The dipole moment μ_z of quartet BeN from energy bounds alone

BeN has a bond of 1.61 Å, with z pointing from Be to N. Ĥ is the Coulomb Hamiltonian of 7 electrons (4 more are frozen) in 8 orbitals: 3σ² 4σ² 1π² 5σ¹ of Hartree–Fock (ROHF) in cc-pVTZ, and the 3 virtual combinations closest to the ANO-RCC-MB space. Its rounded integrals define a finite-basis problem, not the continuum one. Energies are in mEh, with totals counted from E(ROHF) = −69.006 Eh. The spin-averaged Fock levels are 3σ −969 (81% on N), 4σ −463 (91% on N), 1π −174 (92% on N), 5σ −131 (98% on Be), 2π 163 (92% on Be) and 6σ 429 (74% on Be). Percentages are uncertified weights of orbitals on atoms and, below, of vectors in excitations i → a of the ROHF determinant (only the largest are listed).

ψ is the lowest of 352 ⁴A₂ states (in C₂v), and A is the dipole moment μ_z, Σqz over all charges q, about the centre of nuclear charge (in D). Operators are projected on these states. Enclose ⟨A⟩ in ψ from the concavity of the lowest energy of Ĥ + λA, using a sharp floor under the second level and these trial states, found anew at each λ in fixed orbitals: configuration interaction truncated by excitation rank. Bounds are rounded outwards. Widths are taken from the printed bounds; other table entries, intermediate steps and diagnostics use unrounded values.

As exceptions, the worked example's bounds on ⟨A⟩, its δ, each λ* and ratios quoted in the text come from the printed numbers. The Ritz bound U is rounded up, and Temple's L down.

Shell by shell, ROHF gives 4.220 (frozen electrons) − 2×2.030 (3σ) − 2×2.685 (4σ) − 2×2.307 (1π) + 8.175 (5σ) ≈ −1.65. A's spectrum lies between A₋ = −12.6 and A₊ = 38.7. With ψ as a trial state, the lowest ⁴A₂ level of Ĥ + λ(A + 1.6) obeys E₀(λ) ≤ E₀(0) + λ(⟨A⟩ + 1.6). So ⟨A⟩ is enclosed by a Ritz bound U ≥ E₀(0) and Temple's L = E − σ²/(β − E) ≤ E₀(±λ), where E and σ are a trial state's mean energy and spread. β is the second level (at λ = 0, 67% 4σ → 5σ) rounded down, and is proved by an untimed Cholesky factorization after lifting the lowest state. λ is in mEh per D.

CISDT (220 functions) has U = −27.719. At λ = 5, L = −26.7887 − 10.058²/(162 + 26.7887) ≈ −27.325, so ⟨A⟩ ≥ −1.6 + (−27.325 + 27.719)/5 ≈ −1.53. At λ = −5, L = −30.9733 − 14.630²/(106 + 30.9733) ≈ −32.536, so ⟨A⟩ ≤ −1.6 + (−27.719 + 32.536)/5 ≈ −0.63.
λ | E | σ | β | L | ⟨A⟩
−20 | −63.895 | 29.2 | −2 | −77.674 | ≤ 0.90
−10 | −37.054 | 18.1 | 71 | −40.072 | ≤ −0.36
−5 | −30.973 | 14.6 | 106 | −32.536 | ≤ −0.63
−2 | −28.722 | 13.0 | 126 | −29.811 | ≤ −0.55
−1 | −28.174 | 12.5 | 132 | −29.146 | ≤ −0.17
0 | −27.720 | 12.0 | 138 | −28.590 | –
1 | −27.358 | 11.6 | 143 | −28.144 | ≥ −2.03
2 | −27.086 | 11.2 | 149 | −27.792 | ≥ −1.64
5 | −26.789 | 10.1 | 162 | −27.325 | ≥ −1.53
10 | −27.946 | 8.78 | 173 | −28.330 | ≥ −1.67
20 | −36.247 | 8.38 | 149 | −36.627 | ≥ −2.05

Summed over excited states, the uncertified curvature −E₀″(0) is χ = 2×1.06²/166 (67% 4σ → 5σ) + 2×1.47²/308 (76% 1π → 2π) + 2×2.87²/421 (46% 5σ → 6σ) + 2×1.91²/583 (72% 4σ → 6σ) + … ≈ 0.0926. If the uncertainty δ = U − L(0) = 0.871 and χ stayed constant, ±λ would give a width of 2δ/λ + χλ, which is least, 0.80, at λ* = √(1.742/0.0926) ≈ 4.3. Of the actual 0.90, rounding aside, about 53% comes from curvature, 44% from the errors of L and the rest from the error of U.

For each trial space, trying round λ in a range set by λ*, the excitation gap and A's spread, and with the width in units of 0.459, the distance from ROHF's −1.647 to the uncertified true −1.188:
trial | dimension | ms each | δ | λ* | best λ tried | lower | upper | width
ROHF | 1 | <0.1 | 220 | 69 | 20, −10 | A₋ | A₊ | 110
CIS | 14 | 0.2 | 200 | 66 | ±50 | −7 | 11 | 39
CISD | 83 | 0.4 | 14 | 17 | 20, −10 | −3.0 | 1.2 | 9.2
CISDT | 220 | 2 | 0.87 | 4.3 | ±5 | −1.53 | −0.63 | 2.0
CISDTQ | 330 | 5 | 0.075 | 1.3 | ±1 | −1.31 | −1.06 | 0.54

From CISDT to CISDTQ, δ shrinks 12-fold and the width 3.6-fold. The ROHF value, −1.647, is first excluded by CISDT, and CISDTQ proves that correlation in this space raises ⟨A⟩ by 0.33 to 0.59 D. ⟨A⟩ is negative, as CISDT is the first to prove, so that the N end is the negative one. Of the uncertified shift, 0.459, changes of occupation (chiefly 3σ −0.014, 4σ −0.030, 1π −0.008, 2π +0.035 and 6σ +0.022) supply 0.288. The other 0.171 is off-diagonal, A_pq times the density matrix, with its largest terms from 1π–2π (4×1.68×0.0278 ≈ 0.19), 4σ–5σ (2×1.32×0.0625 ≈ 0.17) and 5σ–6σ (2×2.53×(−0.0326) ≈ −0.16).

Varying Be–N, with new orbitals, CISDTQ gives:
Be–N | ROHF value | β − U | δ | λ | lower | upper
1.40 Å | −1.07 | 189 | 0.047 | ±1 | −0.86 | −0.68
1.61 Å | −1.65 | 166 | 0.075 | ±1 | −1.31 | −1.06
1.90 Å | −2.36 | 122 | 0.098 | ±1 | −1.65 | −1.28
2.20 Å | −2.85 | 92 | 0.084 | ±1 | −1.17 | −0.73